Casimir bounds for spins 3/2 and 5/2 on a polyhedron of 3 triangles, 3 quadrilaterals and 3 pentagons

Sites 1, 3, 4, 6, 8, 9, 10, 11 have spin s = 3/2; sites 2, 5, 7 have spin s = 5/2. H = Σ J Sᵢ·Sⱼ over 18 bonds:
J = 3 on 1–2, 2–3, 4–5, 5–10, 7–8, 7–11
J = 1 on 1–8, 1–9, 3–4, 3–9, 4–9, 8–9, 9–10, 9–11, 10–11
J = −1 on 2–6, 5–6, 6–7
Bound E₀, the lowest of its 1.4×10⁷ energies, by splitting H into solvable pieces.

Bounds are rounded outwards (lower ones down, upper ones up). Gaps, the slack and its shares come from the printed numbers.

If H is a sum of pieces, E₀ is at least the sum of their lowest eigenvalues. S(A) sums the spins on the sites A, so S(A)² = Σ s(s+1) + 2Σ Sᵢ·Sⱼ. Two such spins of sizes a and b, coupled to c (written a ⊗ b → c), have S(A)·S(B) = [c(c+1) − a(a+1) − b(b+1)]/2. Images are under the 6 symmetries generated by (1 3)(4 8)(5 7)(10 11) and (1 4 11)(2 5 7)(3 10 8).

Minimizing each bond, E₀ ≥ −6×3×(3/2)×(5/2 + 1) − 9×(3/2)×(3/2 + 1) − 3×(3/2)×(5/2) = −139.5. That would need S₉·S(1,3,4,8,10,11) = −6×3.75 = −22.5, below its minimum −15.

A star is a site with some of its neighbours. A linear program shares the couplings among stars:
  0.5 S₉·S(1,3,4,8,10,11) ≥ −0.5×(3/2)×(9 + 1) = −7.5
  0.5 S₁·S(2,8,9) ≥ −0.5×(3/2)×(11/2 + 1) = −4.875; likewise S₃·S(2,4,9), S₄·S(3,5,9), S₈·S(1,7,9), S₁₀·S(5,9,11) and S₁₁·S(7,9,10)
  2.5 S₂·S(1,3) ≥ −2.5×(5/2)×(3 + 1) = −25; likewise S₅·S(4,10) and S₇·S(8,11)
  −S₂·S₆ ≥ −(5/2)×(3/2) = −3.75; likewise S₅·S₆ and S₆·S₇
Pairs in several pieces get their full J: 2.5 + 0.5 = 3 on 1–2; 2×0.5 = 1 on 1–8, 1–9 (and pairs equivalent by symmetry). So E₀ ≥ −7.5 − 6×4.875 − 3×25 − 3×3.75 = −123. No weights do better: ⟨Sᵢ·Sⱼ⟩ = −5 on 1–2, 2–3, 4–5, 5–10, 7–8, 7–11; −2.25 on 1–8, 3–4, 10–11; −2.5 on 1–9, 3–9, 4–9, 8–9, 9–10, 9–11; 3.75 on 2–6, 5–6, 6–7 obeys all such inequalities at this energy. But it makes S(1,8,9)² = 11.25 + 2×(−2.25 − 2×2.5) = −3.25, below its minimum 0.75.

Adding triangles:
  0.5 S(1,8,9)² ≥ 0.5×(1/2)×(3/2) = 0.375; likewise S(3,4,9)² and S(9,10,11)²
  3 S₂·S(1,3) ≥ −3×(5/2)×(3 + 1) = −30; likewise S₅·S(4,10) and S₇·S(8,11)
  −S₂·S₆ ≥ −(5/2)×(3/2) = −3.75; likewise S₅·S₆ and S₆·S₇
Subtract the squares' s(s+1) terms, 4.5×3.75 = 16.875. So E₀ ≥ 3×0.375 − 3×30 − 3×3.75 − 16.875 = −117. Bicliques such as S(1,3)·S(2,9) gain nothing.

S(A)², S(B)² and S(A)·S(B) commute, so mixed pieces are solvable too, bonded or not:
  0.54 S₉·S(1,3,4,8,10,11) + 0.06 S(1,3,4,8,10,11)² is least at 3/2 ⊗ 6 → 9/2: 0.54×(−10.5) + 0.06×42 = −3.15
  −0.12 S(1,2,3)·S(4,5,10) + 0.525 S(1,2,3)² + 0.525 S(4,5,10)² is least at 1/2 ⊗ 1/2 → 1: −0.12×0.25 + 0.525×0.75 + 0.525×0.75 = 0.7575 [3 images]
  0.34 S(1,8)·S(2,6,7,9) + 0.52 S(1,8)² + 0.04 S(2,6,7,9)² is least at 2 ⊗ 8 → 6: 0.34×(−18) + 0.52×6 + 0.04×72 = −0.12 [3 images]
  −0.3 S₆·S(1,2,5,7,8) + 0.05 S(1,2,5,7,8)² is least at 3/2 ⊗ 9/2 → 6: −0.3×6.75 + 0.05×24.75 = −0.7875 [3 images]
  −0.04 S(6,9)·S(1,2,5,7) − 0.02 S(6,9)² + 0.01 S(1,2,5,7)² is least at 3 ⊗ 6 → 9: −0.04×18 − 0.02×12 + 0.01×42 = −0.54 [6 images]
  0.12 S₁·S(2,8,9) + 0.02 S(2,8,9)² is least at 3/2 ⊗ 9/2 → 3: 0.12×(−8.25) + 0.02×24.75 = −0.495 [6 images]
  −0.38 S(1,2)·S(7,8) + 0.16 S(1,2)² + 0.16 S(7,8)² is least at 1 ⊗ 1 → 2: −0.38×1 + 0.16×2 + 0.16×2 = 0.26 [3 images]
  −2.22 S₁·S₃ ≥ −2.22×(3/2)×(3/2) = −4.995; likewise S₄·S₁₀ and S₈·S₁₁
  −0.02 S₂·S₆ ≥ −0.02×(5/2)×(3/2) = −0.075; likewise S₅·S₆ and S₆·S₇
Pairs in several pieces get their full J: 2×1.05 + 0.34 + 0.32 + 0.12 + 0.1 + 0.02 = 3 on 1–2; 2×1.05 + 0.12 − 2.22 = 0 on 1–3; 0.12 − 0.12 = 0 on 1–4, 1–10; 0.1 + 0.02 − 0.12 = 0 on 1–5; 0.34 − 0.04 − 0.3 = 0 on 1–6; 0.34 + 0.1 + 0.04 + 0.02 − 0.12 − 0.38 = 0 on 1–7; 1.04 + 3×0.12 + 0.1 − 0.12 − 0.38 = 1 on 1–8; 0.54 + 0.34 + 0.12 + 0.04 − 0.04 = 1 on 1–9; 3×0.1 + 0.08 + 6×0.02 − 0.12 − 0.38 = 0 on 2–5; 2×0.08 − 0.02 − 6×0.04 − 3×0.3 = −1 on 2–6; 2×0.08 + 2×0.04 − 6×0.04 = 0 on 2–9; 3×0.08 − 6×0.04 = 0 on 6–9 (and pairs equivalent by symmetry). Subtract the squares' s(s+1) terms, 11.34×3.75 + 5.1×8.75 = 87.15. So E₀ ≥ −3.15 + 3×0.7575 − 3×0.12 − 3×0.7875 − 6×0.54 − 6×0.495 + 3×0.26 − 3×4.995 − 3×0.075 − 87.15 = −111.39.

Any state's mean energy bounds E₀ from above. A collinear state with 2, 5, 6, 7, 9 down frustrates 1–8, 3–4, 10–11 and gives −6×11.25 − 3×3.75 − 6×2.25 + 3×2.25 = −85.5. In a coupled state Sᵢ acts as gᵢS(A) (projection theorem), with g = 1 at first. Joining A to B adds the energy K times the product S(A)·S(B), where K = Σ J gᵢgⱼ over the bonds between them:
  Align S(1,3) to 3: g = 1/2.
  Align S(4,10) to 3: g = 1/2.
  Align S(6,9) to 3: g = 1/2.
  Align S(8,11) to 3: g = 1/2.
  S₇ with S(8,11), 5/2 ⊗ 3 → 1/2: product (0.75 − 8.75 − 12)/2 = −10, K = 2×3×(1/2) = 3, energy −30; g scales by (8.75 − 10)/0.75 = −5/3 and 8/3.
  S(1,3) with S₂, 3 ⊗ 5/2 → 1/2: product (0.75 − 12 − 8.75)/2 = −10, K = 2×3×(1/2) = 3, energy −30; g scales by (12 − 10)/0.75 = 8/3 and −5/3.
  S(1,2,3) with S(7,8,11), 1/2 ⊗ 1/2 → 1: product (2 − 0.75 − 0.75)/2 = 0.25, K = 1×(4/3)×(4/3) = 16/9, energy 4/9; g scales by 1/2 and 1/2.
  S(1,2,3,7,8,11) with S(6,9), 1 ⊗ 3 → 2: product (6 − 2 − 12)/2 = −4, K = 4×1×(1/2)×(2/3) − 2×1×(−5/6)×(1/2) = 13/6, energy −26/3; g scales by (2 − 4)/6 = −1/3 and 4/3.
  S(1,2,3,6,7,8,9,11) with S₅, 2 ⊗ 5/2 → 9/2: product (24.75 − 6 − 8.75)/2 = 5, K = −1×(2/3) = −2/3, energy −10/3; g scales by (6 + 5)/24.75 = 4/9 and 5/9.
  S(1,2,3,5…9,11) with S(4,10), 9/2 ⊗ 3 → 3/2: product (3.75 − 24.75 − 12)/2 = −16.5, K = 2×1×(−8/81)×(1/2) + 2×3×(1/2)×(5/9) + 2×1×(8/27)×(1/2) = 151/81, energy −1661/54.
So E₀ ≤ −2×30 + 4/9 − 26/3 − 10/3 − 1661/54 = −5525/54, with S = 3/2.

method | certified E₀ | relative gap to −105.89
18 bonds | ≥ −139.50 | 32%
+ 97 stars | ≥ −123.00 | 16%
+ 3 triangles | ≥ −117.00 | 10%
+ 3 bicliques | ≥ −117.00 | 10%
31 pieces as above | ≥ −111.39 | 5.2%
best mixed pieces found on pairs, ≤ 6 connected sites, stars or bicliques (0.2 s) | ≥ −110.93 | 4.8%
SDP, ⟨O†O⟩ ≥ 0 for O linear in the spins (13 moments, <0.1 s) | ≥ −131.55 | 24%
SDP, O quadratic (296 moments, 0.3 s) | ≥ −106.28 | 0.37%
collinear | ≤ −85.50 | 19%
coupled | ≤ −102.31 | 3.4%
matrix-product state (80 multiplets kept, S = 3/2, 3 s) | ≤ −105.89 | 0

Uncertified ⟨Sᵢ·Sⱼ⟩, averaged over images, in the matrix-product state (coupled state in brackets): −4.90 (−4.86) on 1–2, 1.11 (0.69) on 1–8, −2.07 (−1.70) on 1–9, 2.88 (2.22) on 2–6. The last split's slack, −105.89 + 111.39 = 5.5, divides among its pieces by how far their means in that state (from unrounded correlations) exceed their minima:
piece | mean | minimum | share with images
−0.38 S(1,2)·S(7,8) + 0.16 S(1,2)² + 0.16 S(7,8)² | 0.69 | 0.26 | 23%
−0.12 S(1,2,3)·S(4,5,10) + 0.525 S(1,2,3)² + 0.525 S(4,5,10)² | 1.16 | 0.7575 | 22%
−0.3 S₆·S(1,2,5,7,8) + 0.05 S(1,2,5,7,8)² | −0.49 | −0.7875 | 16%
0.34 S(1,8)·S(2,6,7,9) + 0.52 S(1,8)² + 0.04 S(2,6,7,9)² | 0.15 | −0.12 | 15%
0.12 S₁·S(2,8,9) + 0.02 S(2,8,9)² | −0.411 | −0.495 | 9%
−0.04 S(6,9)·S(1,2,5,7) − 0.02 S(6,9)² + 0.01 S(1,2,5,7)² | −0.480 | −0.54 | 7%
0.54 S₉·S(1,3,4,8,10,11) + 0.06 S(1,3,4,8,10,11)² | −2.81 | −3.15 | 6%
−2.22 S₁·S₃ | −4.978 | −4.995 | 1%
−0.02 S₂·S₆ | −0.058 | −0.075 | 1%